A moment hierarchy for spins 5/2 on a pentagonal gyrobicupola

All 20 sites have spin s = 5/2. H = Σ J Sᵢ·Sⱼ over 40 bonds:
J = 1 on the path 1–2–…–10, the path 11–12–…–15, the path 16–17–…–20, 1–10, 1–11, 1–20, 2–11, 2–16, 3–12, 3–16, 4–12, 4–17, 5–13, 5–17, 6–13, 6–18, 7–14, 7–18, 8–14, 8–19, 9–15, 9–19, 10–15, 10–20, 11–15, 16–20
It has 3.7×10¹⁵ states and 20 site symmetries. Enclose its ground-state energy E₀.

Bounds are rounded outwards (lower ones down, upper ones up). Gaps and percentages come from the printed bounds.

Luttinger–Tisza. As a matrix, J + diag(μ) ⪰ 0 for μ = 2 on {1…10} and 2.62 on {11…20}. Then H + ½Σ μSᵢ² is a sum of squares, and E₀ ≥ −½Σ μ s(s+1) = −½(10×2×8.75 + 10×2.62×8.75) ≥ −202.13. With s² instead, unentangled states have ⟨H⟩ ≥ −144.38.

Or split H into solvable pieces and their symmetry images, and add up the minima. S(A) sums the spins on the sites A:
  0.5 S(1,2,11)² ≥ 0.5×(1/2)×(3/2) = 0.375 [10 images]
  0.5 S₁₁·S(12,15) ≥ −0.5×(5/2)×(5 + 1) = −7.5 [10 images]
Pairs in several pieces get their full J: 2×0.5 = 1 on 11–12 (and pairs equivalent by symmetry). Subtract the squares' s(s+1) terms, 15×8.75 = 131.25. So E₀ ≥ 10×0.375 − 10×7.5 − 131.25 = −202.5. Luttinger–Tisza's optimum would make 0.5 S(1,2,11)² ≈ 0.00, below its minimum.

Matrix-product states of spin 0 keeping 10, 30, 100 and 300 multiplets (140 s) certify E₀ ≤ −150.48, −157.91, −161.18 and −164.20. From below, minimize ⟨H⟩ over moments that obey ⟨O†O⟩ ≥ 0 for O in a growing span of operators, and two commutator conditions that any ground state meets. Quadratics are Sᵢ·Sⱼ, Sᵢ×Sⱼ and the symmetric traceless tensors SᵢᵃSⱼᵇ (also with i = j). Gaps are relative to the best trial energy, −164.20:
  the identity and the 20 spins, which is Luttinger–Tisza with the best μ (15 moments, <0.1 s): E₀ ≥ −202.04, gap 23%
  + quadratics on the 40 bonds (200 moments, 0.2 s): E₀ ≥ −173.53, gap 5.7%
  + quadratics on 110 pairs within distance 2 (766 moments, 2 s): E₀ ≥ −172.84, gap 5.3%
  + quadratics on all 190 pairs (1002 moments, 6 s): E₀ ≥ −172.09, gap 4.8%
  + ⟨[H, Sᵢ·Sⱼ×Sₖ]⟩ = 0 (1002 moments, 6 s): E₀ ≥ −171.76, gap 4.6%
  + ⟨[O†, [H, O]]⟩ ≥ 0 (1002 moments, 14 s): E₀ ≥ −170.66, gap 3.9%
  + Sᵢ(Sⱼ·Sₖ) and Sᵢ·Sⱼ×Sₖ on connected sites (4911 moments, 89 s): E₀ ≥ −167.90, gap 2.3%
So −8.395 ≤ E₀/20 ≤ −8.210. Entanglement gains at least −144.38 + 164.2 = 19.82, and the enclosure's width, 3.7, is 19% of that.

The quadratics gain 29.95 in reaching −172.09. That bound falls to −175.72 (12% of the gain lost) without Sᵢ·Sⱼ, falls to −198.33 (88% of the gain lost) without Sᵢ×Sⱼ and falls to −172.15 (under 1% of the gain lost) without the tensors.

Uncertified mean ⟨Sᵢ·Sⱼ⟩ in the last relaxation (trial state in brackets), for 120 of the 190 pairs:
  distance 1: −3.98 (−3.20) on 10 pairs like 1–2, −3.54 (−3.85) on 20 pairs like 1–11, −5.72 (−5.52) on 10 pairs like 11–12
  distance 2: 0.44 (−2.84) on 10 pairs like 1–3, 1.93 (0.25) on 20 pairs like 1–12, 2.87 (4.86) on 20 pairs like 1–15, 1.87 (1.79) on 10 pairs like 11–13
  distance 3: −2.09 (2.79) on 10 pairs like 1–4
  distance 4: 3.28 (1.56) on 10 pairs like 1–5
The pieces' gap of 23% arises as the trial state's unrounded correlations give 0.5 S(1,2,11)² ≈ 2.2 against 0.375 and 0.5 S₁₁·S(12,15) ≈ −5.5 against −7.5.

With ⟨H⟩ at most the trial energy, quadratics and commutators certify that in any ground state ⟨Sᵢ·Sⱼ⟩, averaged over the 10 pairs like 1–2, is in [−6.01, −0.89], out of [−8.75, 6.25]. Likewise S(S+1) ≤ 41.8, so the total spin is at most 5.